Lower bounds from spin-reflection positivity for a cube in the attractive Hubbard model

The eight sites have one orbital each, and the 12 bonds are 1–2–3–4, 5–6–7–8, 1–4, 1–5, 2–6, 3–7, 4–8 and 5–8. The Hamiltonian is H = −t Σ hᵢⱼ + U Σ nᵢ↑nᵢ↓, where hᵢⱼ = Σσ (c†ᵢσ cⱼσ + h.c.) hops along a bond. Here t = 1 and U = −3, so energies are in units of t.

E(N) is the lowest energy of this finite lattice model with N electrons. We certify E(6) and its even neighbours.

Bounds are rounded outwards (lower ones down, upper ones up), unless marked ≈. Differences and percentages come from the printed numbers, and errors marked < are rounded up.

Every multiplet of 6 electrons has a state with three of each spin. Its amplitudes form a 56×56 matrix W, indexed by the up and down occupations a and b. H acts as L(W) = TW + WT + D∘W, where T is the one-body operator for three spinless fermions, ∘ multiplies entries and D(a, b) = −3a·b. So D is minus a Gram matrix.

Replacing a Hermitian W by |W| can't raise that term and changes no other, so some lowest state has W₀ ⪰ 0 (Lieb). If W ≻ 0 and L(W) ⪰ eW, then E(6) tr(W₀W) = tr(W₀L(W)) ≥ e tr(W₀W). This matrix form of Barta's bound needs only 56×56 factorizations for 3,136 amplitudes. The one-electron levels are ±3 and ±1 (three times). W = 1 has L(W) = 2T − 9, so the lowest three give e ≈ 2×(−5.000) − 9 = −19.000. The best determinant found gives −14.08028 and a converged Lanczos vector −15.13311. Errors below are measured from the latter, as shares of the correlation energy between the two, 1.05283.

The matrix exp(−βT) is a number-projected BCS state, and multiplying its entries by exp(−gD), a Gutzwiller factor, keeps it positive. With tr W² = 1 and δ = 10⁻⁷ added to the diagonal, the largest e and the Rayleigh quotient bracket E(6) (a dash is below −100):

β | g = 0 | g = 0.05 | g = 0.1 | g = 0.2 | g = 0.3
0.3 | [−16.3, −14.0] | [−16.5, −13.6] | [−16.7, −13.2] | [−17.2, −12.4] | [−17.6, −11.6]
0.5 | [−22.8, −14.81] | [−15.70, −14.70] | [−15.92, −14.46] | [−16.5, −13.7] | [−16.9, −12.8]
0.7 | [−61, −14.89] | [−19.9, −15.00] | [−15.52, −14.94] | [−15.99, −14.42] | [−16.6, −13.6]
1.5 | [–, −14.36] | [−41, −14.78] | [−22.2, −15.02] | [−16.5, −15.00] | [−15.97, −14.46]
3 | [–, −14.13] | [−57, −14.60] | [−31, −14.90] | [−20.7, −15.00] | [−18.1, −14.56]
10 | [–, −14.1] | [−63, −14.59] | [−33, −14.89] | [−21.3, −15.00] | [−18.3, −14.56]

The best lower bound here, at β = 0.7 and g = 0.1, errs by 37%, and the best upper bound, at β = 1.5 and g = 0.1, by 11%. The latter state's own lower bound is worse than that of W = 1. Lanczos vectors grown from W = 1 needn't be positive, so δ is tuned for their lower bounds.

steps | least eigenvalue of W | δ | E(6) ≥ | error | E(6) ≤ | error
4 | −0.007 | 0.1 | −15.99 | 81% | −14.821 | 30%
8 | 0.004 | 0.01 | −15.25 | 11% | −15.1320 | 0.11%
12 | 0.004 | 0.001 | −15.147 | 1.3% | −15.13311 | <0.0010%

After 29 Lanczos steps, W's eigenvalues begin 0.526, 0.526, 0.526, 0.154 and 0.154. With δ = 10⁻⁷ it proves −15.13312 ≤ E(6) ≤ −15.13311, in 0.01 s. Other sectors go the same way.

N | size of W | free electrons | E(N) ≥ | E(N) ≤ | E(N) − E(N − 2)
2 | 8 | −6.000 | −6.6283 | −6.6282 | –
4 | 28 | −8.000 | −11.0086 | −11.0085 | [−4.3804, −4.3802]
6 | 56 | −10.000 | −15.1332 | −15.1331 | [−4.1247, −4.1245]
8 | 70 | −12.000 | −19.0875 | −19.0874 | [−3.9544, −3.9542]
10 | 56 | −10.000 | −21.1332 | −21.1331 | [−2.0458, −2.0456]

So at N = 6 the next pair costs 0.1701 to 0.1705 more than the last, against 0.000 for free electrons.